A wire network of six cells at flux 1/8 per square

1 · · · ·
2 3 4 4 ·
2 2 2 2 2
5 5 · · 6

Equal digits mark the unit squares of one cell, and thin wires follow the cells' outlines. With f = 1/8 flux quanta per square, bound the lowest eigenvalue λ of (−i d/ds − a)², where a is the vector potential along a wire and junctions are Kirchhoff. In a superconductor, λ sets the Little–Parks shift of Tc.

Bounds are rounded outwards (lower ones down, upper ones up). Percentages come from the printed bounds.

From the picture's lower left corner, the junctions are at A(0, 3), B(1, 3), C(2, 3), D(2, 2), E(4, 2), F(0, 1), G(2, 1), H(4, 1), I(5, 1). A ring of length P whose flux is δ from an integer costs at least (2πδ/P)². Share out each wire's kinetic energy among rings:

cells enclosed | wires | P | flux | level | share | share×level ≥
1 | AB AB′ | 4 | 1/8 | π²/256 | 2/5 | 0.0154
2 | AB AF BD DE EI FG GH HI | 14 | 3/4 | π²/784 | 3/10 | 0.0037
3 | BC BD CD | 4 | 1/8 | π²/256 | 3/10 | 0.0115
4 | CD CE DE | 6 | 1/4 | π²/144 | 1/5 | 0.0137
5 | FG FG′ | 6 | 1/4 | π²/144 | 3/10 | 0.0205
6 | HI HI′ | 4 | 1/8 | π²/256 | 2/5 | 0.0154
3, 4 | BC BD CE DE | 8 | 3/8 | 9π²/1024 | 1/10 | 0.0086
1, 2, 3, 4, 5 | AB′ AF BC CE EI FG′ GH HI | 18 | 3/2 | π²/324 | 3/10 | 0.0091
1, 2, 4, 5, 6 | AB′ AF BD CD CE EI FG′ GH HI′ | 22 | 3/2 | π²/484 | 1/10 | 0.0020
2, 3, 4, 5, 6 | AB AF BC CE EI FG′ GH HI′ | 18 | 3/2 | π²/324 | 3/10 | 0.0091

No wire's shares may exceed 1 in all, and each wire collects share×level from every ring through it. The phase θ is for later.

wire | cells beside it | ℓ | θ = 2πf∫x dy | share used | cost per probability
AB | 1, 2 | 1 | 0 | 1 | 0.0154 + 0.0037 + 0.0091 = 0.0282
AB′ | 1 | 3 | −π/4 | 4/5 | 0.0154 + 0.0091 + 0.0020 = 0.0265
AF | 2 | 2 | 0 | 1 | 0.0037 + 0.0091 + 0.0020 + 0.0091 = 0.0239
BC | 3 | 1 | 0 | 1 | 0.0115 + 0.0086 + 0.0091 + 0.0091 = 0.0383
BD | 2, 3 | 2 | −π/4 | 4/5 | 0.0037 + 0.0115 + 0.0086 + 0.0020 = 0.0258
CD | 3, 4 | 1 | −π/2 | 3/5 | 0.0115 + 0.0137 + 0.0020 = 0.0272
CE | 4 | 3 | −π | 1 | 0.0137 + 0.0086 + 0.0091 + 0.0020 + 0.0091 = 0.0425
DE | 2, 4 | 2 | 0 | 3/5 | 0.0037 + 0.0137 + 0.0086 = 0.0260
EI | 2 | 2 | −5π/4 | 1 | 0.0037 + 0.0091 + 0.0020 + 0.0091 = 0.0239
FG | 2, 5 | 2 | 0 | 3/5 | 0.0037 + 0.0205 = 0.0242
FG′ | 5 | 4 | π/2 | 1 | 0.0205 + 0.0091 + 0.0020 + 0.0091 = 0.0407
GH | 2 | 2 | 0 | 1 | 0.0037 + 0.0091 + 0.0020 + 0.0091 = 0.0239
HI | 2, 6 | 1 | 0 | 1 | 0.0037 + 0.0154 + 0.0091 = 0.0282
HI′ | 6 | 3 | π/4 | 4/5 | 0.0154 + 0.0020 + 0.0091 = 0.0265

The cheapest wire bounds the whole, so λ ≥ 0.0239, set by AF, EI and GH. From above, London's trial state has constant modulus. If its phase winds (0, 1, 0, 0, 0, 0) times around the cells, its loop currents 2πj obey Kirchhoff's equations, with lengths as resistances and winding − flux as the source:

4j₁ − j₂ = −1/8
−j₁ + 14j₂ − 2j₃ − 2j₄ − 2j₅ − j₆ = 1 − 3/4
−2j₂ + 4j₃ − j₄ = −1/8
−2j₂ − j₃ + 6j₄ = −1/4
−2j₂ + 6j₅ = −1/4
−j₂ + 4j₆ = −1/8

Thus j ≈ (−0.0331, −0.0075, −0.0480, −0.0522, −0.0442, −0.0331), and Σj×(right side) ≈ 0.03650. Times 4π², over the total length 29, this gives λ ≤ 0.04969. The windings (0, 2, 0, 0, 0, 0) give the next-lowest value, 0.1560.

Solving on each wire gives an exact count. The levels below k² number Σ⌊kℓ/π⌋ plus the negative pivots of the Hermitian matrix with diagonal Σ cot kℓ and off-diagonals −Σexp(iθ)/sin kℓ.

Here every kℓ is below π, so only the pivots count.

k | pivots, A to I | count
0.2184 | 7.95, 8.09, 7.68, 3.94, 3.69, 3.38, 2.96, 6.06, 0.0031 | 0
0.2185 | 7.94, 8.08, 7.68, 3.94, 3.69, 3.38, 2.96, 6.06, −0.0014 | 1

The count gives 0.047698 ≤ λ ≤ 0.047743. The rings reach 50% of that upper bound, and London's exceeds it by 4.1%.

The three methods at this and other fields:

flux f | rings' bound, best shares | λ | London's bound | windings
1/20 | 0.0182 | 0.0307 to 0.0308 | 0.0315 | (0, 0, 0, 0, 0, 0)
1/10 | 0.0178 | 0.0328 to 0.0329 | 0.0336 | (0, 1, 0, 0, 0, 0)
1/8 | 0.0244 | 0.047698 to 0.047743 | 0.0497 | (0, 1, 0, 0, 0, 0)
1/5 | 0.0282 | 0.116 to 0.117 | 0.135 | (0, 2, 0, 0, 0, 0)
3/10 | 0.0246 | 0.146 to 0.147 | 0.158 | (0, 2, 0, 1, 1, 0)
2/5 | 0.0284 | 0.106 to 0.107 | 0.187 | (0, 3, 0, 1, 1, 0)
1/2 | 0.0215 | 0.0776 to 0.0777 | 0.260 | (0, 3, 1, 1, 1, 0)